Cutting planes from counting electrons and coupling spins: 4 electrons in 6 orbitals of BeSi²⁺ at 3.85 Å

BeSi²⁺, with its nuclei 3.85 Å apart along z. We keep 4 electrons in 6 atom-centred combinations of RHF/cc-pVDZ orbitals, and freeze the other 12. They are 1 = s(Si), 2 = s(Be), 3 = p(Si→Be), 4 = px(Si), 5 = py(Si), 6 = px(Be).

H = Σ h_pq E_pq + ½ Σ (pq|rs)(E_pq E_rs − δ_qr E_ps), where E_pq = a_p†a_q + b_p†b_q, and a and b annihilate up and down electrons. Our bounds are for this finite model, defined by these rounded integrals, with h_pq = h_qp, (pq|rs) = (qp|rs) = (rs|pq) and all others zero. All energies are in millihartree.
h11 = −1899, h22 = −1254, h33 = −1561, h44 = −1532, h55 = −1532, h66 = −1044, h12 = −10, h13 = −62, h23 = −21, h46 = −5
(11|11) = 441, (11|22) = 151, (11|33) = 387, (11|44) = 385, (11|55) = 385, (11|66) = 131, (22|22) = 379, (22|33) = 166, (22|44) = 147, (22|55) = 147, (22|66) = 347, (33|33) = 381, (33|44) = 335, (33|55) = 335, (33|66) = 142, (44|44) = 375, (44|55) = 333, (44|66) = 130, (55|55) = 375, (55|66) = 129, (66|66) = 366
(12|12) = 1, (13|13) = 82, (14|14) = 82, (15|15) = 82, (23|23) = 2, (26|26) = 70, (34|34) = 21, (35|35) = 21, (45|45) = 21
(11|12) = −1, (11|13) = −6, (11|23) = −8, (11|46) = −2, (22|12) = −3, (22|13) = 27, (22|23) = 2, (22|46) = −1, (33|12) = 1, (33|13) = 12, (33|23) = −4, (44|12) = −2, (44|13) = 2, (44|23) = −5, (44|46) = −1, (55|12) = −2, (55|13) = 2, (55|23) = −5, (55|46) = −1, (66|12) = −4, (66|13) = 21, (66|23) = 1, (66|46) = −2
(12|13) = −4, (13|23) = 7, (13|46) = 1, (14|16) = −1, (14|24) = −1, (14|26) = 5, (14|34) = 2, (14|36) = 1, (15|25) = −1, (15|35) = 2, (16|26) = −2, (24|34) = −1, (25|35) = −1, (26|34) = 3, (26|36) = −1

How far can a lower bound on the energy E of the lowest singlet be raised by linear inequalities that can be derived by hand, with no new matrix conditions? The variational 2-RDM (two-electron reduced density matrix) lower bound, or bootstrap, is a semidefinite program. Its unknowns are the one- and two-body moments (expectation values), and it minimizes ⟨H⟩ under conditions that the true state meets. The moments that it finds, the minimizer, need not be those of any state. They can be taken real, and averaged over spin rotations and the changes of orbitals' signs that leave H unchanged. We start with the sum rules ⟨N⟩ = 4, ⟨E_pq N⟩ = 4⟨E_pq⟩ and ⟨S²⟩ = 0, and with ⟨O†O⟩ ≥ 0 for every O that removes two electrons (the P condition), adds two (Q) or moves one (G). At each step we try several further conditions, and keep the cheapest that gains at least two thirds as much as the best.

For orbital 1, say, α1 = a1†a1, β1 = b1†b1, α1′ = 1 − α1, n1 = E11, m1 = 2 − n1, q1 = n1 − 1, S1 is its spin, and z1, s1 and d1 project on zero, single and double occupation. A configuration lists the number of electrons in each orbital. The upper bound comes from a truncated configuration-interaction (CI) trial state, here CI in the configurations 211000, 220000, 202000, 011020, 011200, 112000, 200002, 022000, 020020, 020200, 121000 and 002020, at −5055.832. Its main configurations, with their weights rounded down, are 211000 85.9%, 220000 8.4%, 202000 1.9%, 011020 1.3%, 011200 1.2%, 112000 0.40%. We build several such states with the help of full CI, which is affordable here, and pick one with a small error. Full CI also guides the search, by showing how much is left to gain. Numbers are computed in floating point unless they are called proved. Proved bounds are rounded outwards. Unproved energies and gains can be off by 1 in their last digit, as we round them so that they add up. Working uses the printed numbers, an expectation value given without working uses the unrounded moments, and a 0 may be a small number rounded.

Step 1. P, Q and G give −5060.177, which leaves a gap of 4.345. We show a few of the moments, rounded, in units of 10⁻⁴. We mostly pick ones that differ a lot from the trial state's, or that a test below depends on.
moment | meaning | trial state | minimizer
q2 | excess electrons in s(Be) | 671 | 847
q3 | excess electrons in p(Si→Be) | −626 | −1537
z1 | s(Si) empty | 295 | 396
m1q2 | holes in s(Si) times excess electrons in s(Be) | 68 | −196
S1·S2 | spin correlation of s(Si) and s(Be) | −31 | −159
S2·S5 | spin correlation of s(Be) and py(Si) | 0 | −307
E31² | a pair from s(Si) to p(Si→Be) | −199 | −598
Against the trial state, the minimizer changes the terms of H that move no electrons by +5.43. Among the others, it saves most on moving a pair from s(Si) to p(Si→Be) (−3.27), then a pair from s(Si) to px(Si) (−2.37), then a pair from s(Si) to py(Si) (−2.09).

To find the numbered tests, we scan thousands of simple inequalities at the minimizer, and pick a few that it breaks, favouring short ones with a large estimated gain.

(1) Let T = S1 + S2 + S5, the spin of s(Si), s(Be) and py(Si), and X = s2 − s1 − s5. If just 2 is singly occupied, X = 1 and a spin is left over, so T² ≥ ¾. Otherwise X ≤ 0. So T² ≥ ¾X.
⟨T² − ¾X⟩ = ⟨(3/2) s1 + (3/2) s5 + 2 S1·S2 + 2 S1·S5 + 2 S2·S5⟩ = (3/2)(65) + (3/2)(235) + 2(−159) + 2(21) + 2(−307) = −440, which is impossible. The trial state gives 13.8.

(2) X = β1′ + α2 − α1′ takes integer values, so X(X − 1) ≥ 0.
⟨½X(X − 1)⟩ = ⟨α1′ − α1′β1′ − α1′α2 + β1′α2⟩ = 428 − 396 − 218 + 112 = −74, which is impossible. The trial state gives 4.6.

(3) An orbital that is empty or doubly occupied acts as a spin ½ (Anderson's pseudospin), which adding a pair flips. W = ¼[(n1 − 1)(n2 − 1) − (E12² + E21²)] is a product of the pseudospins of s(Si) and s(Be). It is ¼ or −¾ if neither is singly occupied, and otherwise 0. So W ≤ ¼(1 − s2).
⟨¼(1 − s2) − W⟩ = ⟨¼ − ¼ q2 − ¼ s2 + ¼ m1q2 + ½ E21²⟩ = 2500 − ¼(847) − ¼(8740) + ¼(−196) + ½(−143) = −17.25, which is impossible. The trial state gives 77. Mixing in 17.25/94.25 ≈ 18% of the trial state would repair it, so alone it can close at most that much of the gap.

A triangle inequality says that the probabilities of an occupation pattern on three spin orbitals and of its opposite have a nonnegative sum.
A condition's cost is its number of Lagrange multipliers: one for an equation or inequality, and r(r + 1)/2 for each spin block with r rows, which makes 2034 for P, Q and G. Its gain is the rise in the bound when we add it and solve again.
condition | cost | gain
(1) alone | 1 | 0.148
(2) alone | 1 | 0.329
(3) alone | 1 | 0.012
(1), (2) and (3) | 3 | 0.412
(2) for every choice of orbitals | 30 | 0.592
(3) for every choice of orbitals | 30 | 0.012
(1) for every choice of orbitals | 60 | 0.385
all triangle inequalities | 440 | 0.592
We keep (1), (2) and (3), and the gap falls to 3.933.

Step 2.
moment | meaning | trial state | minimizer
d4 | px(Si) doubly occupied | 138 | 182
q3 | excess electrons in p(Si→Be) | −626 | −1567
S2·S4 | spin correlation of s(Be) and px(Si) | 0 | −292
S2·S5 | spin correlation of s(Be) and py(Si) | 0 | −294
E31² | a pair from s(Si) to p(Si→Be) | −199 | −571

(4) The spin of s(Be) can couple to px(Si) only while that holds one electron, and S2·S4 is −¾ in a singlet and ¼ in a triplet. So S2·S4 ≥ −¾ s4.
⟨¾ s4 + S2·S4⟩ = ¾(258) + (−292) = −98.5, which is impossible. The trial state gives 0.

(5) The spin of px(Si) can't pair fully with s(Be) and px(Be) at once. They have spin j ≤ 1, and its product with a spin ½ is at least −(j + 1)/2. So S4·(S2 + S6) ≥ −s4.
⟨s4 + S2·S4 + S4·S6⟩ = 258 + (−292) + (−24) = −58, which is impossible. The trial state gives 0.

condition | cost | gain
(4) alone | 1 | 0.138
(5) alone | 1 | 0.011
(4) and (5) | 2 | 0.138
(4) for every choice of orbitals | 30 | 0.183
(5) for every choice of orbitals | 60 | 0.016
all triangle inequalities | 440 | 0.183
We keep (4) alone, and the gap falls to 3.795.

Step 3.
moment | meaning | trial state | minimizer
d5 | py(Si) doubly occupied | 145 | 167
q3 | excess electrons in p(Si→Be) | −626 | −1617
z1 | s(Si) empty | 295 | 384
S2·S5 | spin correlation of s(Be) and py(Si) | 0 | −451
E31² | a pair from s(Si) to p(Si→Be) | −199 | −611

(6) The spin of s(Be) can couple to py(Si) only while that holds one electron. So S2·S5 ≥ −¾ s5.
⟨¾ s5 + S2·S5⟩ = ¾(571) + (−451) = −22.75, which is impossible. The trial state gives 0.

(7) W = 5 S1·S2 − 3 S1·S5 vanishes unless s(Si) has an unpaired electron. If only orbital 2 has one too, W ≥ −15/4, and if only 5 has, W ≥ −¾. If both have, W is ½ in the quartet and −4 or 3 in the doublets. So W ≥ −4 s1.
⟨4 s1 + 5 S1·S2 − 3 S1·S5⟩ = 4(60) + 5(−45) − 3(22) = −51, which is impossible. The trial state gives 47. So alone it can close at most 51/98 ≈ 52% of the gap.

condition | cost | gain
(6) alone | 1 | 0.045
(7) alone | 1 | 0.026
(6) for every choice of orbitals | 30 | 0.045
(5) for every choice of orbitals | 60 | 0.000
(7) for every choice of orbitals | 120 | 0.030
all triangle inequalities | 440 | 0.045
We keep (6) alone, and the gap falls to 3.750.

Step 4.
moment | meaning | trial state | minimizer
q3 | excess electrons in p(Si→Be) | −626 | −1592
q2n6 | excess electrons in s(Be) times electrons in px(Be) | −29 | −151
S2·S4 | spin correlation of s(Be) and px(Si) | 0 | −471
E31² | a pair from s(Si) to p(Si→Be) | −199 | −616
E51² | a pair from s(Si) to py(Si) | −2364 | −2583
Against the trial state, the minimizer changes the terms of H that move no electrons by +6.16. Among the others, it saves most on moving a pair from s(Si) to p(Si→Be) (−3.42), then a pair from s(Si) to py(Si) (−1.80), then a pair from s(Si) to px(Si) (−1.54).

(8) X = β2 + β4 + β6 − α4 takes integer values, so X(X − 1) ≥ 0.
⟨½X(X − 1)⟩ = ⟨α4 − β2α4 + β2β4 + β2β6 − α4β4 − α4β6 + β4β6⟩ = 480 − 382 + 68 + 1 − 166 − 29 + 10 = −18, which is impossible. The trial state gives 0.

condition | cost | gain
(8) alone | 1 | 0.055
(8) for every choice of orbitals | 60 | 0.132
(7) for every choice of orbitals | 120 | 0.006
all triangle inequalities | 440 | 0.000
We keep (8) for every choice of orbitals, and the gap falls to 3.618.

In one more step we solve with 6 conditions, but the one that we would keep narrows the gap by under 1%. We stop without it.

Erdahl's T1 condition is ⟨O†O + OO†⟩ ≥ 0 for any sum O of products of three annihilators. The three-body terms cancel. T2 is like T1, but for products of a creator followed by two annihilators. T2′ extends T2 by letting each of its two squares add its own single annihilators, on any of the same orbitals, to O.
These four additions cost 65, and close 17% of the gap. Leaving out each addition in turn would lose 0.003, 0.000, 0.004 and 0.132. So (4) could now be dropped. For comparison, P, Q and G would leave 2.785 with all of T1 at a cost of 2695, or 0.586 with all of T2′ at a cost of 30201. On top of all of T2′, our inequalities would add next to nothing.

For the conditions that we kept, the Lagrange multipliers write H as a constant plus terms with nonnegative expectation values (a sum-of-squares certificate, too long to print). Rounding them and the trial state, checking in exact arithmetic and rounding the result outwards proves −5059.450 ≤ E ≤ −5055.831.
Evaluating the certificate in the trial state shows where the remaining gap is, rounded so as to add up: 0.413 in P, 1.115 in Q, 1.951 in G, 0.064 in (1), (2) and (3) and 0.075 in (8) for every choice of orbitals. The other conditions have under 0.001 each. Full CI gives −5056.391, so 0.559 of the gap is the trial state's own error.